Partition function of an Ising spin glass on a 3×4 cylinder

Spins σ = ±1 on sites a to l have H = −ΣJσσ′ over 21 bonds.
J = 1: cd, ef, ei, hl, kl
J = −1: ab, ai, bj, cg, ck, fg
J = 2: ae, bc, bf, gk, ij, jk
J = −2: dh, dl, fj, gh
Bound ln Z at kT = 2.

Bounds are rounded outwards (lower ones down, upper ones up), and the gaps between them come from the printed numbers.

As a trial state, keep only the tree ab, ae, bc, bf, dh, dl, fj, gh, gk, ij, jk. Correlations multiply along it, with t₁ = tanh(1/2) = 0.4621 and t₂ = tanh(1) = 0.7616, so the other bonds' J⟨σσ⟩ are: ai via bfj, −t₁t₂³; bj via f, t₂²; cd via bfjkgh, −t₂⁷; cg via bfjk, t₂⁵; ck via bfj, t₂⁴; ef via ab, −t₁t₂²; ei via abfj, t₁t₂⁴; fg via jk, t₂³; hl via d, t₂²; kl via ghd, −t₂⁴. Gibbs–Bogoliubov adds (2t₂² − t₁t₂² + t₂³ − t₁t₂³ + t₁t₂⁴ + t₂⁵ − t₂⁷)/T to 12 ln 2 + ln cosh(1/2) + 10 ln cosh(1), so ln Z ≥ 13.472. Retuning the tree's correlations gives 14.025, with gh moving most, to −0.31.

If a random tree contains each bond with probability ρ, then H is the mean of tree models with couplings J/ρ, and convexity bounds ln Z from above. With the two trees
ab, ai, bc, bj, cg, ck, dh, ei, fg, hl, kl
ae, bf, cd, dh, dl, ef, fj, gh, gk, ij, jk
equally likely, ln Z ≤ 12 ln 2 + (13/2) ln cosh(1) + (9/2) ln cosh(2) ≤ 17.100. Weighting all spanning trees by Π|J| makes ρ = |J| times the effective resistance: it runs from about 0.32 on bj to about 0.72 on ij. The unrounded values give 16.914.

Any n sites can hold Σρ ≤ n − 1, and within that limit the best ρ evens out |J|/ρ. Taking the densest part each time, and then contracting it, gives the bonds among b, c, d, f, g, h, j, k, l, with Σ|J| = 23 for eight tree bonds; then the rest, with Σ|J| = 8 for three tree bonds. So ln Z ≤ 12 ln 2 + 8 ln cosh(23/16) + 3 ln cosh(4/3) ≤ 16.834, whatever the signs.

Splitting Z by the relative signs of some spins merges them into one, which feels the sum of their fields. Each line bounds one branch's ln Z with its own best ρ, after any constant ΣJσσ′/T among the merged spins.
h = k: field −c − 2d + 2j + 2l; 11 ln 2 + 2 ln cosh(3/2) + 4 ln cosh(11/8) + 3 ln cosh(4/3) + ln cosh(1) ≤ 14.867
h = −k: field c − 2d − 4g − 2j; 11 ln 2 + ln cosh(2) + 5 ln cosh(3/2) + 3 ln cosh(4/3) + ln cosh(1) ≤ 15.783
h = k = d: field 2j; −1 + 10 ln 2 + 5 ln cosh(13/10) + 3 ln cosh(1) ≤ 10.62531
h = k = −d: field −2c + 2j + 4l; 1 + 10 ln 2 + ln cosh(2) + 4 ln cosh(11/8) + 3 ln cosh(4/3) + ln cosh(1) ≤ 14.78763
h = −k = d: field 2c − 4g − 2j − 2l; −1 + 10 ln 2 + ln cosh(2) + 4 ln cosh(13/8) + 3 ln cosh(4/3) + ln cosh(1) ≤ 13.69192
h = −k = −d: field −4g − 2j + 2l; 1 + 10 ln 2 + ln cosh(2) + 4 ln cosh(11/8) + 3 ln cosh(4/3) + ln cosh(1) ≤ 14.78763
The table sums Z over these branches and those of further splits, giving each its own retuned tree for the lower bound. The spins are picked greedily for the upper bound, in an untimed search. Gaps are relative to ln Z − 12 ln 2, which by enumeration is 5.978.
spins merged | ln Z ≥ | ln Z ≤ | gap | time
hk | 14.193 | 16.120 | 32% | 0.1 s
hkd | 14.210 | 15.642 | 24% | 0.2 s
hkdf | 14.232 | 15.596 | 23% | 0.4 s
hkdfi | 14.241 | 15.035 | 13% | 0.6 s
hkdfia | 14.283 | 14.451 | 2.8% | 0.9 s
hkdfiac | 14.294 | 14.328 | 0.57% | 1 s
hkdfiacb | 14.295 | 14.296 | 0.017% | 0.2 s

Of four rings of 3 bonds, aei is frustrated; of nine rings of 4 bonds, abfe, abji, cdhg, efji and ghlk are frustrated. Enumeration gives the levels −23 (×8), −21 (×4), −19 (×28), −17 (×20), … and ln Z = 14.296. Bethe's choice ρ = 1 gives 13.977, which the bounds already show to be too low. At other temperatures, without branching, ln Z is bounded as follows.
T | tree ≥ | exact | reweighted ≤
8 | 8.65 | 8.73 | 8.99
4 | 9.71 | 9.97 | 10.85
1 | 25.12 | 25.21 | 31.74
1/2 | 48.08 | 48.09 | 62.70